Choosing operators to bound an observable: one C–C π bond and one C–N σ bond of azete with its N–C4 bond stretched to 1.90 Å

Azete (C₃H₃N, SMILES C1=CN=C1, with its heavy atoms numbered from the left), with its N–C4 bond stretched from 1.27 to 1.90 Å. Bond lengths in Å: C1–C4 1.33. We keep 4 electrons in 4 localized RHF/6-31G orbitals, and freeze the other 24. Filled in the mean field: 1 = σ(N–C4), 2 = π(C1–C4). Empty: 3 = π*(C1–C4), 4 = σ*(N–C4).

Let a_p and b_p remove an up and a down electron from orbital p, and E_pq = a_p†a_q + b_p†b_q. Then H = Σ h_pq E_pq + ½ Σ (pq|rs) (E_pq E_rs − δ_qr E_ps) is defined by these rounded integrals, with h_pq = h_qp and (pq|rs) = (qp|rs) = (rs|pq). Any others are set to zero. That can drop small repulsion integrals, apart from their mean field, which we add to h. With that and the rounding, this H is only a model of the active space. Energies are in millihartree.
h11 = −1690, h22 = −1527, h33 = −1258, h44 = −1337, h14 = 118, h23 = 115
(11|11) = 539, (11|22) = 332, (11|33) = 347, (11|44) = 530, (22|22) = 453, (22|33) = 467, (22|44) = 355, (33|33) = 502, (33|44) = 377, (44|44) = 561
(12|12) = 10, (13|13) = 13, (14|14) = 176, (23|23) = 143, (24|24) = 11, (34|34) = 14
(11|14) = 30, (11|23) = −65, (22|14) = −79, (22|23) = 5, (33|14) = −94, (33|23) = −2, (44|14) = 10, (44|23) = −82
(12|13) = −10, (12|24) = −10, (12|34) = 11, (13|24) = 11, (13|34) = −13, (14|23) = 49, (24|34) = −12

E₀ is the lowest energy of this finite-basis H for 4 electrons with total spin 0. ⟨H⟩ is linear in the moments γ_pq = ⟨E_pq⟩ and Γ(pq|rs) = ⟨E_pq E_rs⟩ − δ_qr γ_ps, the spin-free one- and two-electron reduced density matrices (RDMs). As H is real, we can take the state to be real, with γ_pq = γ_qp and Γ(pq|rs) = Γ(rs|pq) = Γ(qp|sr). Minimizing ⟨H⟩ over all values of the moments that meet a chosen set of necessary conditions is a semidefinite program, and gives a lower bound (the variational 2-RDM method, or bootstrap).

Our operators are the excitations E_pq, the triplet excitations M_pq = √6 b_p†a_q, the singlet pairs S_pq = b_q a_p + b_p a_q, the triplet pairs T_pq = √6 a_q a_p, the hole pairs S† and T†, and c_p = √2 a_p and c†. The square roots only clear fractions. Averaging a state over all directions of its spin leaves γ and Γ unchanged, so we always do so, for trial states too. Then γ and Γ determine the averages of our operators' products. Normal ordering gives
⟨E_pq†E_rs⟩ = δ_pr γ_qs + Γ(qp|rs)
⟨M_pq†M_rs⟩ = 3δ_pr γ_qs − Γ(qp|rs) − 2Γ(qs|rp)
⟨S_pq†S_rs⟩ = Γ(pr|qs) + Γ(ps|qr)

The N-representability conditions that we impose are:
- Sum rules, two for the number of electrons and one for the total spin: Σ γ_pp = 4, Σ_r Γ(pq|rr) = 3γ_pq and Σ_r Γ(pr|rq) = 0.
- Box bounds: 0 ≤ γ_pp ≤ 2, 0 ≤ Γ(pp|qq) ≤ 4, and any other γ is within ±1 and Γ within ±2.
- ⟨A†A⟩ ≥ 0 for each single operator A above.
- The square O†O has ⟨O†O⟩ ≥ 0 for every real combination O of the operators in a chosen basis, so that their moment matrix ⟨A†B⟩ is positive semidefinite. It has a block for each type of operator, and the constant 1 counts as type E. Complete blocks give the P (S, T), Q (S†, T†) and G (E, M) conditions.

This H is small enough to diagonalize, so we do that first. To make a trial state, we take the main kets of the exact lowest state, and optimize and round their amplitudes. This trial state, which we don't normalize, gives an upper bound. In its kets, pq creates the singlet pair a_p†b_q† + a_q†b_p†, and pp creates a_p†b_p†.
ψ = 100|11 22⟩ − 21|11 33⟩ − 20|22 44⟩ + 5|33 44⟩ + 3|12 34⟩ − |14 23⟩
Its energy is U ≈ −4204.555, and its correlation energy, counted from its first ket, is 71. The orbitals hold 1.92, 1.91, 0.09 and 0.08 electrons. By the gap we mean U minus the lower bound, and by a gain or loss a rise or fall of the lower bound. We also solve with complete blocks beforehand, and use that bound and E₀ to judge our progress and decide when to stop.

We want to bound X = γ33 in the lowest state with this number and spin. It is the number of electrons in orbital 3, and is 0.090 in ψ. That lowest state has ⟨H⟩ ≤ U, so we add that to the conditions, and find the least and the greatest X that they allow. We start from the 24 operators that come nearest to annihilating ψ, add 11 by a greedy search for the energy's bound, and drop 14 that add little to it. That gives this basis:
Block M: all but M21, M22, M31, M32 and M34
Block S†: all but S12†, S13†, S24† and S34†
Block T: T12, T34
Block T†: T14†, T23†

We first find the interval that complete blocks allow, so that we can stop if ours gets nearly as narrow. At each step we look for single operators or groups of up to three that would rule out the solution at either end, and shortlist them by cheap estimates that use ψ. We try each candidate by solving for both ends again, and keep the one that narrows the interval most per operator. Those that we show or work through are picked afterwards: the winner, the best for each end and for the energy, and a sample that favours the better ones. We give each with the lowest eigenvalue that its block would have at each end's solution, and with what it would gain for the energy's own lower bound. The ends are rounded outwards, and their rises and falls follow from the rounded ends. Choices are made before rounding, and ties or very near ties are broken arbitrarily. Gains, losses and computed bounds follow from the rounded gaps, so a very small gain or loss shows as zero. Moments, matrix entries, weights and other diagnostics are each rounded from unrounded values, so they can disagree in the last digits, or show as zero when small. Numbers are computed in floating point unless they are called proved. Proved bounds are also rounded outwards, and the proof rounds U up. By the minimizer we mean the optimal moments, taken near their analytic centre if they aren't unique.

Step 1. Now 0.000 ≤ X ≤ 0.942, and the gap is 99.6. We try 14 candidates, and show 8.
The solution with the greatest X has Γ(23|44) = 0.65 (0.00 in ψ; coefficient −164 in ⟨H⟩, counting every term with this moment), γ44 = 0.20, Γ(22|44) = 0.22, Γ(24|42) = 0.15, Γ(24|43) = −0.34, Γ(33|44) = 0.38 and Γ(34|43) = −0.16. For O = M24 + M34,
⟨O†O⟩ = [3γ44 − 2Γ(22|44) − Γ(24|42)] + [3γ44 − 2Γ(33|44) − Γ(34|43)] − 2[2Γ(23|44) + Γ(24|43)] = 0.01 + 0.00 − 1.92 = −1.91, against 0.24 in ψ.
add | eigenvalue at the least X | at the greatest | rise of the least X | fall of the greatest | gain for the energy
E14, E23, E32 | −0.053 | −1.2 | 0.000 | 0.278 | 35.8
E23, E32 | −0.053 | 0.26 | 0.000 | 0.000 | 0.0
E34, E43 | −1.8 | 0.015 | 0.002 | 0.000 | 1.4
M31 | −0.24 | −1.0 | 0.000 | 0.104 | 3.3
M34 | −5.3 | −1.0 | 0.002 | 0.129 | 12.6
S33, S44 | −3.6 | −0.056 | 0.002 | 0.001 | 1.1
T13, T24 | 0 | −1.8 | 0.000 | 0.137 | 2.5
T24 | 0 | −0.89 | 0.000 | 0.048 | 1.0
We keep M34, which moves an electron from σ*(N–C4) to π*(C1–C4) and flips its spin.

Step 2. Now 0.002 ≤ X ≤ 0.813, and the gap is 87.0. We try 12 candidates, and show 6.
The solution with the greatest X has Γ(14|32) = −1.15 (0.04 in ψ; coefficient 98 in ⟨H⟩), γ11 = 1.34, γ44 = 0.28, Γ(11|22) = 2.18, Γ(12|21) = −1.12, Γ(12|34) = 0.78, Γ(33|44) = 0.43 and Γ(34|43) = −0.16. For O = M34 − 0.8 M21,
⟨O†O⟩ = [3γ44 − 2Γ(33|44) − Γ(34|43)] + 0.64[3γ11 − 2Γ(11|22) − Γ(12|21)] + 1.6[Γ(12|34) + 2Γ(14|32)] = 0.14 + 0.50 − 2.43 = −1.79, against 0.41 in ψ.
add | at the least | at the greatest | rise | fall | energy
E14, E23, E32 | −0.047 | −1.3 | 0.005 | 0.372 | 38.2
E14, E23, E41 | −0.040 | −1.3 | 0.004 | 0.318 | 39.0
E23, E32, E41 | −0.049 | −0.89 | 0.012 | 0.230 | 43.0
M21 | −0.0011 | −1.1 | 0.000 | 0.141 | 2.3
S22, S33 | −0.079 | 0.59 | 0.004 | 0.000 | 0.0
T13 | −0.000057 | −0.0015 | 0.000 | 0.000 | 0.0
We keep M21, which moves an electron from σ(N–C4) to π(C1–C4) and flips its spin.

Step 3. Now 0.002 ≤ X ≤ 0.672, and the gap is 84.7. We try 11 candidates, and show 6.
The solution with the greatest X has Γ(33|33) = 0.664 (0.09 in ψ), γ22 = 1.33, γ23 = −0.081, γ33 = 0.672, Γ(22|33) = 0.01, Γ(23|23) = −0.79, Γ(23|32) = 0.00 and Γ(23|33) = −0.069. For O = M33 − 0.3 M23 + 0.2 M32,
⟨O†O⟩ = [3γ33 − 3Γ(33|33)] + 0.09[3γ33 − 2Γ(22|33) − Γ(23|32)] + 0.04[3γ22 − 2Γ(22|33) − Γ(23|32)] + 1.8Γ(23|33) + 0.4[3γ23 − 3Γ(23|33)] + 0.36Γ(23|23) = 0.024 + 0.180 + 0.159 − 0.124 − 0.014 − 0.284 = −0.059, against 0.12 in ψ.
add | at the least | at the greatest | rise | fall | energy
E14, E23, E32 | −0.046 | −0.85 | 0.005 | 0.239 | 35.9
E23, E32, E41 | −0.049 | −0.49 | 0.013 | 0.171 | 42.9
M32 | −0.12 | −0.15 | 0.004 | 0.011 | 5.6
S11, S14, S44 | 0.040 | −0.49 | 0.000 | 0.050 | 0.9
S22, S33 | −0.078 | 0.16 | 0.004 | 0.000 | 0.4
T24 | −0.000086 | −0.14 | 0.000 | 0.003 | 0.0
We keep E14, E23 and E32.

Step 4. Now 0.007 ≤ X ≤ 0.433, and the gap is 48.8. We try 18 candidates, and show 9.
The solution with the greatest X has Γ(14|23) = −0.47 (−0.10 in ψ; coefficient 98 in ⟨H⟩) and Γ(23|23) = −0.65 (−0.40 in ψ; coefficient 143 in ⟨H⟩). For A = E14, B = E23, C = E32 and D = E41,
⟨A†A⟩ = γ44 + Γ(14|41) = 0.30
⟨A†B⟩ = Γ(14|32) = 0.03, ⟨B†B⟩ = γ33 + Γ(23|32) = 0.44
⟨A†C⟩ = Γ(14|23) = −0.47, ⟨B†C⟩ = Γ(23|23) = −0.65, ⟨C†C⟩ = γ22 + Γ(23|32) = 1.57
⟨A†D⟩ = Γ(14|14) = −0.55, ⟨B†D⟩ = Γ(14|23) = −0.47, ⟨C†D⟩ = Γ(14|32) = 0.03, ⟨D†D⟩ = γ11 + Γ(14|41) = 1.73
So O = A + 0.9B + 0.6C + 0.5D has ⟨O†O⟩ = −0.51, against 0.39 in ψ.
add | at the least | at the greatest | rise | fall | energy
1 | −0.000008 | −0.025 | 0.000 | 0.007 | 0.6
E22 | −0.000008 | −0.024 | 0.000 | 0.005 | 0.6
E41 | −0.075 | −0.21 | 0.010 | 0.063 | 16.9
E44 | −0.00038 | −0.000058 | 0.000 | 0.000 | 1.1
S11, S14, S44 | 0.0011 | −0.47 | 0.000 | 0.033 | 3.6
S11, S23, S44 | 0.0013 | −0.25 | 0.000 | 0.022 | 2.7
S11, S44 | 0.0028 | −0.22 | 0.000 | 0.016 | 2.6
T24 | −0.00018 | 0.21 | 0.000 | 0.000 | 0.0
T12†, T24†, T34† | −0.0025 | 0 | 0.000 | 0.000 | 0.0
We keep E41, which moves an electron from σ(N–C4) to σ*(N–C4).

Step 5. Now 0.017 ≤ X ≤ 0.370, and the gap is 31.9. We try 14 candidates, and show 10.
The solution with the greatest X has Γ(13|24) = −0.74 (−0.04 in ψ; coefficient 22 in ⟨H⟩) and Γ(23|23) = −0.68 (−0.40 in ψ; coefficient 143 in ⟨H⟩). For A = M14, B = M23, C = M32 and D = M41,
⟨A†A⟩ = 3γ44 − 2Γ(11|44) − Γ(14|41) = 0.62
⟨A†B⟩ = −2Γ(12|34) − Γ(14|32) = 0.47, ⟨B†B⟩ = 3γ33 − 2Γ(22|33) − Γ(23|32) = 1.10
⟨A†C⟩ = −2Γ(13|24) − Γ(14|23) = 1.66, ⟨B†C⟩ = −3Γ(23|23) = 2.04, ⟨C†C⟩ = 3γ22 − 2Γ(22|33) − Γ(23|32) = 4.88
⟨A†D⟩ = −3Γ(14|14) = 1.59, ⟨B†D⟩ = −2Γ(13|24) − Γ(14|23) = 1.66, ⟨C†D⟩ = −2Γ(12|34) − Γ(14|32) = 0.47, ⟨D†D⟩ = 3γ11 − 2Γ(11|44) − Γ(14|41) = 5.32
So O = A + 0.8B − 0.6C − 0.4D has ⟨O†O⟩ = −1.4, against 1.1 in ψ.
add | at the least | at the greatest | rise | fall | energy
1 | −0.00050 | −0.014 | 0.000 | 0.003 | 0.4
E11 | −0.00051 | −0.010 | 0.000 | 0.002 | 0.2
E21, E34 | −0.022 | −0.080 | 0.001 | 0.000 | 1.6
E44 | −0.0033 | −0.024 | 0.001 | 0.001 | 0.3
M32 | −0.079 | −0.68 | 0.006 | 0.029 | 9.3
S11, S14, S44 | −0.014 | −0.29 | 0.001 | 0.023 | 8.3
S11, S44 | −0.010 | −0.16 | 0.001 | 0.008 | 5.3
S22, S33 | −0.020 | −0.0077 | 0.001 | 0.000 | 4.1
S12†, S13†, S34† | −0.031 | −0.35 | 0.004 | 0.060 | 10.6
S12†, S34† | −0.030 | −0.32 | 0.004 | 0.015 | 6.3
We keep M32, which moves an electron from π(C1–C4) to π*(C1–C4) and flips its spin.

Step 6. Now 0.023 ≤ X ≤ 0.341, and the gap is 22.56. We try 12 candidates, and show 5.
The solution with the greatest X has Γ(14|44) = −0.11 (0.00 in ψ; coefficient 20 in ⟨H⟩), Γ(14|14) = −0.52 (−0.39 in ψ; coefficient 176 in ⟨H⟩), Γ(11|11) = 1.69, Γ(11|14) = −0.09, Γ(11|44) = 0.00, Γ(14|41) = 0.00 and Γ(44|44) = 0.05. For O = S44 + 0.7 S14 + 0.3 S11,
⟨O†O⟩ = 2Γ(44|44) + 0.49[Γ(11|44) + Γ(14|41)] + 0.18Γ(11|11) + 2.8Γ(14|44) + 1.2Γ(14|14) + 0.84Γ(11|14) = 0.10 + 0.00 + 0.30 − 0.31 − 0.62 − 0.08 = −0.61, against 0.039 in ψ.
add | at the least | at the greatest | rise | fall | energy
M31 | −0.026 | −0.13 | 0.002 | 0.005 | 0.97
S11, S14, S44 | −0.030 | −0.39 | 0.004 | 0.077 | 9.53
S11, S44 | −0.025 | −0.20 | 0.002 | 0.023 | 5.72
S14, S44 | 0.0005 | −0.18 | 0.000 | 0.023 | 0.60
S22, S33 | −0.021 | −0.10 | 0.001 | 0.006 | 4.74
We keep S11, S14 and S44.

Step 7. Now 0.027 ≤ X ≤ 0.264, and the gap is 13.03. We try 14 candidates, and show 7.
The solution with the greatest X has Γ(12|34) = −0.31 (−0.05 in ψ; coefficient 22 in ⟨H⟩), γ22 = 1.74 (1.91 in ψ), γ33 = 0.26, Γ(12|21) = −1.68 and Γ(34|43) = −0.07. For O = E12 + 0.8 E43,
⟨O†O⟩ = [γ22 + Γ(12|21)] + 0.64[γ33 + Γ(34|43)] + 1.6Γ(12|34) = 0.06 + 0.12 − 0.50 = −0.32, against 0.056 in ψ.
add | at the least | at the greatest | rise | fall | energy
E12, E43 | −0.032 | −0.19 | 0.003 | 0.032 | 2.79
E21, E34 | −0.033 | −0.19 | 0.003 | 0.029 | 2.78
E44 | −0.018 | −0.020 | 0.001 | 0.004 | 1.03
M31 | −0.020 | −0.054 | 0.001 | 0.006 | 0.79
S22, S33 | −0.064 | −0.14 | 0.001 | 0.010 | 1.56
S33 | −0.048 | −0.022 | 0.001 | 0.003 | 0.59
T13†, T24† | −0.023 | −0.19 | 0.001 | 0.009 | 1.14
We keep E12 and E43.

Step 8. Now 0.030 ≤ X ≤ 0.232, and the gap is 10.24. We try 19 candidates, and show 9.
The solution with the greatest X has Γ(14|23) = −0.24 (−0.10 in ψ; coefficient 98 in ⟨H⟩) and Γ(14|14) = −0.43 (−0.39 in ψ; coefficient 176 in ⟨H⟩). For A = E14, B = E41, C = E32 and D = E22,
⟨A†A⟩ = γ44 + Γ(14|41) = 0.12561
⟨A†B⟩ = Γ(14|14) = −0.4271, ⟨B†B⟩ = γ11 + Γ(14|41) = 1.878
⟨A†C⟩ = Γ(14|23) = −0.2395, ⟨B†C⟩ = Γ(14|32) = 0.119, ⟨C†C⟩ = γ22 + Γ(23|32) = 1.775
⟨A†D⟩ = Γ(14|22) = −0.091, ⟨B†D⟩ = Γ(14|22) = −0.091, ⟨C†D⟩ = Γ(22|23) = −0.042, ⟨D†D⟩ = γ22 + Γ(22|22) = 3.53
So O = A + 0.22B + 0.12C + 0.03D has ⟨O†O⟩ = −0.00084, against 0.015 in ψ.
add | at the least | at the greatest | rise | fall | energy
1 | −0.00030 | −0.00086 | 0.000 | 0.000 | 0.09
E11, E22, E44 | −0.013 | −0.035 | 0.002 | 0.014 | 2.26
E21 | −0.0013 | −0.0027 | 0.000 | 0.000 | 0.09
E22 | −0.00061 | −0.0055 | 0.000 | 0.002 | 0.16
E24 | −0.0028 | −0.016 | 0.000 | 0.002 | 0.24
E42 | −0.000003 | −0.00041 | 0.000 | 0.000 | 0.00
E44 | −0.013 | −0.021 | 0.001 | 0.007 | 1.39
S22, S33 | −0.083 | −0.19 | 0.003 | 0.016 | 1.98
S33 | −0.056 | −0.057 | 0.001 | 0.007 | 0.75
We keep S22 and S33.

Step 9. Now 0.033 ≤ X ≤ 0.216, and the gap is 8.26. We try 12 candidates, and show 9.
The solution with the greatest X has Γ(23|23) = −0.587 (−0.40 in ψ; coefficient 143 in ⟨H⟩), Γ(23|44) = 0.068 (0.00 in ψ; coefficient −164 in ⟨H⟩), γ22 = 1.78, γ33 = 0.216, γ44 = 0.113, Γ(23|32) = 0.003 and Γ(44|44) = 0.097. For O = E23 − 0.4 E44 + 0.34 E32,
⟨O†O⟩ = [γ33 + Γ(23|32)] + 0.16[γ44 + Γ(44|44)] + 0.1156[γ22 + Γ(23|32)] − 1.072Γ(23|44) + 0.68Γ(23|23) = 0.2190 + 0.0336 + 0.2061 − 0.0729 − 0.3992 = −0.0134, against 0.062 in ψ.
add | at the least | at the greatest | rise | fall | energy
1 | −0.00095 | −0.0012 | 0.000 | 0.001 | 0.11
E13 | −0.0047 | −0.0015 | 0.000 | 0.000 | 0.01
E21 | −0.00011 | −0.000003 | 0.000 | 0.000 | 0.00
E24 | −0.000002 | −0.0030 | 0.000 | 0.000 | 0.02
E44 | −0.020 | −0.025 | 0.003 | 0.007 | 1.43
E33 | −0.0058 | −0.042 | 0.001 | 0.009 | 0.81
E42 | −0.00016 | −0.0014 | 0.000 | 0.000 | 0.00
M31 | −0.0091 | −0.016 | 0.000 | 0.003 | 0.38
S23 | −0.0051 | −0.046 | 0.000 | 0.009 | 0.69
We keep E44, which counts the electrons in σ*(N–C4).

Step 10. Now 0.036 ≤ X ≤ 0.209, and the gap is 6.83. We try 16 candidates, and show 6.
The solution with the greatest X has Γ(12|34) = −0.14 (−0.05 in ψ; coefficient 22 in ⟨H⟩) and γ22 = 1.79 (1.91 in ψ). For A = E12, B = E43 and C = E42,
⟨A†A⟩ = γ22 + Γ(12|21) = 0.0948
⟨A†B⟩ = Γ(12|34) = −0.1376, ⟨B†B⟩ = γ33 + Γ(34|43) = 0.1999
⟨A†C⟩ = Γ(12|24) = 0.056, ⟨B†C⟩ = γ23 + Γ(24|43) = −0.007, ⟨C†C⟩ = γ22 + Γ(24|42) = 1.71
So O = A + 0.7B − 0.03C has ⟨O†O⟩ = −0.0014, against 0.054 in ψ.
add | at the least | at the greatest | rise | fall | energy
E11 | −0.0012 | −0.0027 | 0.001 | 0.002 | 0.12
E11, E22 | −0.0044 | −0.038 | 0.001 | 0.012 | 0.61
E11, E22, E33 | −0.0082 | −0.062 | 0.005 | 0.039 | 2.57
E21 | −0.00044 | −0.000055 | 0.000 | 0.000 | 0.01
E42 | −0.000003 | −0.0010 | 0.000 | 0.001 | 0.01
S23 | −0.0078 | −0.065 | 0.001 | 0.012 | 0.59
We keep E11, E22 and E33.

We have added 18 operators. We stop here to keep the program small. A greedy search for the energy's bound, in which we allow larger groups, would have added E11, E12, E14, E22, E23, E32, E33, E34, E41, E43, E44, M31, M32, M34, S11, S22, S33 and S44 instead.
basis | least X | greatest X | energy's gap
chosen for X | 0.041 | 0.170 | 4.26
chosen for the energy | 0.043 | 0.165 | 3.81
complete | 0.047 | 0.149 | 2.688

For a proof, we bound H + fX from below with our basis, where 1/|f| is about the multiplier of the energy condition at each end. The certificates, rounded to rational numbers and verified in exact arithmetic, prove that in every state with this number and spin:
⟨H⟩ + 200X ≥ −4196.34, so ⟨H⟩ ≤ −4204.55 gives X ≥ 0.041.
⟨H⟩ − 100X ≥ −4221.51, so ⟨H⟩ ≤ −4204.55 gives X ≤ 0.170.
So we have proved 0.041 ≤ X ≤ 0.170 in the lowest state of this H with this number and spin. The exact state from our earlier diagonalization has X ≈ 0.088.